Exactly solvable pieces for the spin-1 Heisenberg model on a 1/6-depleted square lattice, J = (1, 1/2, 1/3)

Spins 1 sit on an infinite square lattice with 1/6 of its sites removed. Its 2D cell has five sites (A1, A2, B1, B2, C), and B1(1,0) is B1 shifted by (1,0) cells. Each cell's eight bonds form three symmetry classes:
class 1, J₁ = 1: A1–B1, A1–B1(1,0), A2–B2, A2–B2(−1,0) (making chains)
class 2, J₂ = 1/2: A1–B2, A2–B1 (making dimers)
class 3, J₃ = 1/3: A1–C(0,−1), A2–C (making three-site paths)
H = Σ J Sᵢ·Sⱼ counts each bond once, with ħ = 1. Bound the ground-state energy per site, e.

Decimal bounds are rounded outwards (lower ones down, upper ones up). Gaps and percentages come from the printed numbers.

Let cₖ be the mean of ⟨S·S⟩ over class k. The classes have 4/5, 2/5 and 2/5 bonds per site, so e = (4/5)c₁ + (1/5)c₂ + (2/15)c₃. An operator inequality on a small piece, averaged over its symmetry copies, constrains c₁, c₂ and c₃ in any state. Minimizing e under such constraints gives a lower bound. A piece's sites are numbered as listed, and a sum of spins shares its letter with its quantum number.

Single bonds allow −2 ≤ c₁, c₂, c₃ ≤ 1, so e ≥ −34/15, with the optimum c = (−2, −2, −2).

Stars.
(a) On the two-arm star {A1, B1, B1(1,0)}, K = S₂+S₃ and T = S₁+K give S₁·K = (1/2)T(T+1) − (1/2)K(K+1) − 1, with minimum −3 at (K, T) = (2, 1) (next −2 at (1, 0), then −1 at (1, 1) and (2, 2)). Its two bonds of class 1 give 2c₁ ≥ −3, which the last optimum's −4 violates.
(b) On the three-arm star {A1, B1, B2, B1(1,0)}, K = S₂+S₃+S₄ and T = S₁+K give S₁·K = (1/2)T(T+1) − (1/2)K(K+1) − 1, with minimum −4 at (K, T) = (3, 2) (next −3 at (2, 1), then −2 at (1, 0)). Its bonds 1–2, 1–4 (class 1) and 1–3 (class 2) give 2c₁ + c₂ ≥ −4, which the last optimum's −6 violates.
(c) The three-arm star {A1, B1, B1(1,0), C(0,−1)} has the levels of (b). Its bonds 1–2, 1–3 (class 1) and 1–4 (class 3) give 2c₁ + c₃ ≥ −4, which the last optimum's −6 violates.
By (a), (b) and (c), e = (1/15)(2c₁) + (1/5)(2c₁ + c₂) + (2/15)(2c₁ + c₃) ≥ −1/5 − 4/5 − 8/15 = −23/15, now at c = (−3/2, −1, −1).

Complete multipartite pieces.
(d) On the square {A1, A2, B1, B2} (opposite corners first), K = S₁+S₂, L = S₃+S₄ and T = K+L give K·L = (1/2)T(T+1) − (1/2)L(L+1) − (1/2)K(K+1), with minimum −6 at (K, L, T) = (2, 2, 0) (next −5 at (2, 2, 1)). Its bonds 1–3, 2–4 (class 1) and 1–4, 2–3 (class 2) give 2c₁ + 2c₂ ≥ −6, which the last optimum's −5 satisfies.
They gain nothing, as c = (−3/2, −1, −1) still satisfies the one inequality kept for these pieces.

Trial states give upper bounds.
Put B1, B2 and C down and A1 and A2 up in every cell. Then 4 of 4, 2 of 2 and 2 of 2 bonds are antiparallel, so c = (−1, −1, −1) and e ≤ −17/15 < −1.1333.
On each antiparallel bond, with i up and j down, now apply exp(−2iθ SˣᵢSʸⱼ), and write s = sin θ, u = cos θ. These gates commute, and a partner of spin S shortens a site's mean spin by u^(2S). Summing 2S over a site's partners gives m = 8 (A1, A2), 6 (B1, B2) and 4 (C). With g = uᵐ⁻¹, a gated bond's ⟨S·S⟩ is multiplied by gᵢgⱼ + s(gᵢ + gⱼ):
  c₁ = −u¹² − su⁵ − su⁷
  c₂ = −u¹² − su⁵ − su⁷
  c₃ = −u¹⁰ − su³ − su⁷
At s = 0.15, c ≈ (−1.1526, −1.1526, −1.1759) and e ≤ −1.3093.

Each row keeps the pieces above it, except in the last column. Gaps run from the exact fractions above to the −1.3093 of the gated state, relative to its magnitude.
pieces added | inequalities kept for these pieces (the strongest for each left side) | e ≥ | gap | e ≥ from these and single bonds
single bonds | 6 | −2.2667 | 73% | −2.2667
stars | 9 | −1.5334 | 17% | −1.5334
complete multipartite pieces | 1 | −1.5334 | 17% | −2.0667
The last column also rests on:
  for complete multipartite pieces, e = (3/5)c₁ + (2/15)c₃ + (1/10)(2c₁ + 2c₂) ≥ −6/5 − 4/15 − 3/5 = −31/15
Of the inequalities kept in all rows together, six aren't printed above, as no bound in the table needs them.

So −1.5334 ≤ e ≤ −1.3093. The gated state leaves slack 0.6948 in (a), 0.5422 in (b) and 0.5189 in (c). Multiplied by 1/15, 1/5 and 2/15, that is 21%, 48% and 31% of the gap of 0.2241. With e ≤ −1.3093, the inequalities above force −1.500 ≤ c₁ ≤ −0.803; c₂ ≤ 0.121; c₃ ≤ 0.681.

Varying J₃ alone also uses:
  2c₃ ≥ −3, from equal weights on the two-arm star {C, A2, A1(0,1)}
  2c₁ + c₂ + c₃ ≥ −5, from equal weights on the four-arm star {A1, B1, B2, B1(1,0), C(0,−1)}
The bound is then a broken line:
J₃ | optimal c | e ≥
0 to 1 | (−3/2, −1, −1) | −7/5 − (2/5)J₃
1 to 2 | (−5/4, −1, −3/2) | −6/5 − (3/5)J₃